Closed-form bounds for an acyclic C₁₃H₁₅ non-Kekulé triradical in the Hubbard model

The molecule is C₁₃H₁₅, with the SMILES [CH2]C(=C)C(C([CH2])=C)=C([CH2])C(=C)C=C. Its 13 carbons, numbered in that order, have one π orbital each, and the 12 bonds are 1–2–3, 4–5–6, 8–9, 10–11, 12–13, 2–4, 4–8, 5–7, 8–10 and 10–12. The Hamiltonian is H = −t Σ hᵢⱼ + U Σ nᵢ↑nᵢ↓, where hᵢⱼ = Σσ (c†ᵢσ cⱼσ + h.c.) hops along a bond. Here t = 1 and U = 1, so energies are in units of t.

We bracket E₀, the lowest energy of this finite lattice model with 13 π electrons, from the bond graph and its spectrum. Working figures are rounded, while bounds come from interval arithmetic.

Bounds are rounded outwards (lower ones down, upper ones up), and working figures to the nearest. Gaps and percentages come from the printed bounds.

The graph is bipartite, with the eight atoms 1, 3, 4, 6, 7, 9, 10 and 13 on one sublattice and five on the other, so by Lieb's theorem the ground state has spin 3/2. Its adjacency matrix A has three zero eigenvalues, and the others are ±x, where y = x² solves y⁵ − 12y⁴ + 50y³ − 88y² + 62y − 12 = 0. So x = 2.2992, 1.8063, 1.4142, 1.0714 and 0.5505. Dropping the repulsion gives E₀ ≥ −2Σx ≥ −14.284.

At half filling the repulsion equals 0.5Σ(nᵢ − 1)². Shared equally among each atom's bonds, it leaves 12 dimers, whose lowest states are singlets at w/2 − √(w²/4 + 4), with w the mean of 1/degree over the two ends.

degrees | bonds | w | energy ≥
1 and 2 | 1 | 3/4 | −1.6599
1 and 3 | 6 | 2/3 | −1.6943
2 and 3 | 1 | 5/12 | −1.8025
3 and 3 | 4 | 1/3 | −1.8403

These add up to −20.9894, worse than dropping the repulsion. Give each atom all of its repulsion and half of each hop. Its d neighbours act as one orbital with hopping √d/2, so that star's lowest energy is 0.25 − √(0.0625 + d). With seven of degree 1, one of degree 2 and five of degree 3, E₀ ≥ −7×0.7808 − 1.1862 − 5×1.5000 = −14.1518.

Langer and Mattis's bound splits H − 3.25 by spin, into two copies of Tσ + 0.25Σsᵢ(nᵢσ − ½), where Tσ is one spin's hopping and sᵢ = 2nᵢ,−σ − 1 = ±1 is conserved. With s the diagonal matrix of those signs, each is at least −½tr√(A² + 0.0625 − 0.25(As + sA)). Changing sign on one sublattice reverses only the last term, so by concavity it can be dropped:
E₀ ≥ 3.25 − tr√(A² + 0.0625) ≈ 3.25 − 2(2.3128 + 1.8235 + 1.4361 + 1.1002 + 0.6046) − 3×0.25 = −12.0544, and the certified bound is E₀ ≥ −12.055.

For upper bounds, let the two spins fill the negative levels of −A with opposite staggered potentials ±Δ. At Δ = 0.2, with ω = √(x² + Δ²), each eigenvalue ±x contributes −x²/ω to the hopping energy and Δ/ω to the total staggered moment.

x | eigenvalues | ω | x²/ω | Δ/ω
2.2992 | 2 | 2.308 | 2.290 | 0.087
1.8063 | 2 | 1.817 | 1.796 | 0.110
1.4142 | 2 | 1.428 | 1.401 | 0.140
1.0714 | 2 | 1.090 | 1.053 | 0.183
0.5505 | 2 | 0.586 | 0.517 | 0.341
0.0000 | 3 | 0.200 | 0.000 | 1.000

The hopping energy is −14.114, and the moment per atom is m = 0.3632. Each atom's double occupancy is (1 − mᵢ²)/4, and uneven moments only lower the total, so this spin-density wave's repulsion is at most 3.25(1 − m²) ≈ 2.821, and E₀ ≤ −11.292. A self-consistent unrestricted determinant reaches −11.472, with |n↑ − n↓| = 0.64 (1, 3, 6, 7), 0.40 (9), 0.37 (4), 0.11 (2, 5), 0.09 (8), 0.07 (11), 0.02 (10, 13) and 0.01 (12) on the atoms in brackets.

A product of singlets puts the two-electron ground state on 2–4, 5–7, 8–9, 10–11 and 12–13 (0.5 − √4.25 = −1.5616 each), and leaves one electron on each of atoms 1, 3 and 6. The other seven bonds average to zero, so E₀ ≤ −7.807.

With the unrestricted determinant, −12.055 ≤ E₀ ≤ −11.472, a gap of 5.1% of that state's binding energy from separate atoms. The ground state is also a trial state at any other U′, with energy E₀ + (U′ − 1)D, where D = Σ⟨nᵢ↑nᵢ↓⟩. Langer and Mattis's bound is −14.284 at U′ = 0 and −8.927 at U′ = 3, so (−8.927 + 11.472)/2 ≤ D ≤ (−11.472 + 14.284)/1. The mean double occupancy D/13 therefore lies between 0.097 and 0.217.